The transverse-field Ising model on a ring of 5 with one edge capped, at Γ = 0.5

With Pauli matrices on 6 sites, H = C − Γ Σ Xᵢ and C = Σ J ZᵢZⱼ over 7 bonds:
J = 2 on 1–5, 2–3
J = 1 on 1–2, 3–4, 4–5
J = −1 on 1–6, 2–6
Bound the lowest energy E₀.

Bounds are rounded outwards (lower ones down, upper ones up), and the values g(b) are rounded down before they are summed. Errors come from the printed bounds.

C is least, −7, in 2 configurations, such as {3,5} down, which frustrates 1–2. So −7 − 6×0.5 = −10 ≤ E₀ ≤ −7. Give each site half of its bonds' energy, of size at most ½Σ|J|. Xᵢ anticommutes with that, so E₀ ≥ −2×√(0.5² + 1²) − 2×√(0.5² + 1.5²) − 2×√(0.5² + 2²) ≥ −9.522. That ignores frustration. Sharing out only 0.4C, and bounding the rest by C's minimum, E₀ ≥ −0.6×7 − 2×√(0.5² + 0.4²) − 2×√(0.5² + 0.6²) − 2×√(0.5² + 0.8²) ≥ −8.930.

No off-diagonal element is positive, so E₀ ≥ min Hψ/ψ over configurations, for any ψ > 0 (Barta). Take ψ = r^(C/2) with r = 0.581. If flipping site i raises C by 2bᵢ, then Hψ/ψ = Σ g(bᵢ) with g(b) = −b/2 − 0.5×0.581ᵇ, which is at least −2.057 at b = 4, −1.599 at 3, −1.169 at 2, −0.791 at 1, −0.5 at 0, −0.361 at −1, −0.482 at −2, −1.05 at −3, −2.388 at −4. The worst configuration at each value of C:
C | configurations | down spins of the worst | Hψ/ψ
−7 | 2 | {3,5} | 2g(3) + 4g(2) ≥ −7.874
−5 | 8 | {1,3} | g(4) + g(3) + g(2) + g(1) + 2g(0) ≥ −6.616
−3 | 12 | {1,3,5} | g(4) + g(3) + g(2) + g(0) + g(−1) + g(−2) ≥ −6.168
−1 | 8 | {3} | g(3) + 2g(2) + g(0) + g(−2) + g(−3) ≥ −5.969
1 | 12 | {1,3,4,5} | g(4) + g(1) + g(0) + 2g(−2) + g(−3) ≥ −5.362
3 | 16 | {1,2,3,4} | g(3) + 2g(0) + g(−2) + g(−3) + g(−4) ≥ −6.519
5 | 4 | {1,2,3,5} | g(2) + 2g(−1) + g(−2) + 2g(−4) ≥ −7.149
9 | 2 | {1…5} | 2g(−2) + 2g(−3) + 2g(−4) ≥ −7.84
So Barta's bound is E₀ ≥ −7.874.

The eigenvector certifies −7.34961 ≤ E₀ ≤ −7.34960. It has mean X ≈ 0.25, and weight ≈ 0.90 on the 2 minima of C. Optimized Barta and Rayleigh bounds, with sizes counted after symmetry, and errors from that upper end relative to the 0.3496 that it gains below −7:
  log ψ ∝ C (1 parameter): −7.871 (149%) and −7.029 (92%)
  a weight per bond (4 parameters): −7.566 (62%) and −7.258 (26%)
  + ZᵢZⱼ at distance 2 (8 parameters): −7.382 (9.3%) and −7.337 (3.6%)
  + all ZᵢZⱼ (9 parameters): −7.367 (5.0%) and −7.3412 (2.4%)
  + any function of each bᵢ (10 parameters): −7.362 (3.5%) and −7.3439 (1.6%)
Minimizing ⟨H⟩ subject only to ⟨O†O⟩ ≥ 0 needs no enumeration. It gives −7.555 (59%; 31 moments) with O spanned by 1 and single Paulis, −7.525 (50%; 52 moments) with bond ZZ too and −7.3528 (0.92%; 222 moments) with all bond strings.

The two simple lower bounds at other fields, each retuned, with wC shared out among the sites and the rest bounded by C's minimum:
Γ | w | anticommutation ≥ | r | Barta ≥ | E₀ ≤
0.25 | 0.2 | −7.97 | 0.48 | −7.29 | −7.08
1 | 0.8 | −10.86 | 0.696 | −9.62 | −8.70
3 | 1 | −20.25 | 0.859 | −19.66 | −19.03
10 | 1 | −60.72 | 0.9523 | −60.55 | −60.32